Lower bounds from smaller clusters, for charges (−2, +3, −1, −1) of masses (10, 1.5, 1, 1)

Four point charges move in continuous three-dimensional space, with H = Σ pᵢ²/2mᵢ + Σᵢ<ⱼ qᵢqⱼ/rᵢⱼ and ħ = 1. Particles 1 to 4 have charges −2, +3, −1, −1 and masses 10, 1.5, 1, 1. E is the bottom of the spectrum, at zero total momentum, with identical particles symmetric in space. Labels such as 12 name groups of particles. Bound E by splitting H.

Bounds are rounded outwards (lower ones down, upper ones up). Gaps, and percentages of them, come from the printed numbers.

If H is split into pieces, E is at least the sum of their ground energies. An attraction −g/r with kinetic energy νk²/2, where the momentum k is conjugate to the separation, has the ground energy −g²/(2ν). An isolated pair has ν = 1/mᵢ + 1/mⱼ:
attracting pairs | g | ν | energy alone
12 | 6 | 23/30 | −23.48
23, 24 | 3 | 5/3 | −2.7

Drop the repulsions (13, 14, 34) and divide each particle's kinetic energy equally among its attractions. Rounded down, the pairs get ν₁₂ = 0.3222; ν₂₃ = ν₂₄ = 11/9, so E ≥ −½[36/0.3222 + 2 × 9/(11/9)] ≥ −63.230. Better, particle 2 gives all to 12. Then ν₁₂ = 23/30; ν₂₃ = ν₂₄ = 1, and E ≥ −½[36/(23/30) + 2 × 9/1] ≥ −32.479.

At zero total momentum p₁ can be eliminated, and any combination Σcₙpₙ with cⱼ − cᵢ = 1 (and c₁ = 0) is conjugate to the separation of i and j. A semidefinite program picks
k₁₂ = p₂ + 0.244p₃ + 0.244p₄, ν₁₂ = 0.753
k₂₃ = −0.072p₂ + 0.928p₃ + 0.024p₄, ν₂₃ = 1.223
k₂₄ = −0.072p₂ + 0.024p₃ + 0.928p₄, ν₂₄ = 1.223
To three decimals, Σνk² is 0.766p₂² + 1.099p₃² + 1.099p₄² + 0.2p₂·p₃ + 0.2p₂·p₄ + 0.199p₃·p₄, and twice the kinetic energy is 0.767p₂² + 1.1p₃² + 1.1p₄² + 0.2p₂·p₃ + 0.2p₂·p₄ + 0.2p₃·p₄. Unrounded, the latter minus the former is positive semidefinite. So E ≥ −½[36/0.753 + 2 × 9/1.223] ≥ −31.264.

A triple can also keep part of a repulsion. Each takes a positive part of the kinetic form, which fixes its three ν (rounded here, with their shares of the isolated values; the rest of each is spent in triples that lack that pair). Its energy is at least inf (hφ)/φ for its Hamiltonian h and any φ > 0 (Barta). Here log φ is a polynomial of 255 terms in compactified distances, and Bernstein expansions verify the infimum. With optimized shares:
123 (and likewise 124): potential −3/r₁₂ − 2.04/r₂₃ + 2/r₁₃, with ν₁₂ = 0.3833 (50%), ν₂₃ = 0.4763 (29%), ν₁₃ = 0.1064 (9.7%). Its pair 12 alone would have −11.74, and the triple is above −11.7789.
234: potential −0.96/r₂₃ − 0.96/r₂₄ + 1/r₃₄, with ν₂₃ = 0.9809 (59%), ν₂₄ = 0.9809 (59%), ν₃₄ = 1.7243 (86%). Its pair 23 alone would have −0.4698, and the triple is above −0.4851.
So E ≥ −2 × 11.7789 − 0.4851 ≥ −24.043.

From above, 200 correlated Gaussians give E ≤ −23.951, in ball arithmetic. Relative to that energy:
pieces | E ≥ | gap | seconds
pairs, equal shares | −63.230 | 164% | –
pairs, tuned shares | −32.479 | 36% | –
pairs, mixed momenta | −31.264 | 31% | 0.03
triples | −24.043 | 0.38% | 29
Thus −24.043 ≤ E ≤ −23.951, from the row for triples. Triples close 99% of the gap that pairs leave.

The rest is uncertified. The triples' own trial energies add up to −23.981, so up to about 67% of their gap comes from bounding them, and the rest from the splitting. With the repulsions dropped, the best triples would give about −31.0. In the Gaussian state the repulsion is 2.40 (13, 14) and 0.277 (34), or 37% of the pairs' gap of 7.313. Each triple's mean in that state exceeds its bound. The last column is the loss, relative to |E|, of the best splitting without that triple and its copies.
triple | mean | excess, over all copies | loss without it
123 (×2) | −11.7399 | 0.0780 | 24%
234 | −0.4717 | 0.0134 | 1.7%

The relaxations' optimal ⟨1/r⟩, beside the Gaussian state's:
pairs | coupling | pairs' optimum | triples' optimum | Gaussians
12 | −6 | 7.97 | 7.8 | 7.83
13, 14 | +2 | dropped | 0.63 | 0.601
23, 24 | −3 | 2.45 | 0.64 | 0.605
34 | +1 | dropped | 0.28 | 0.277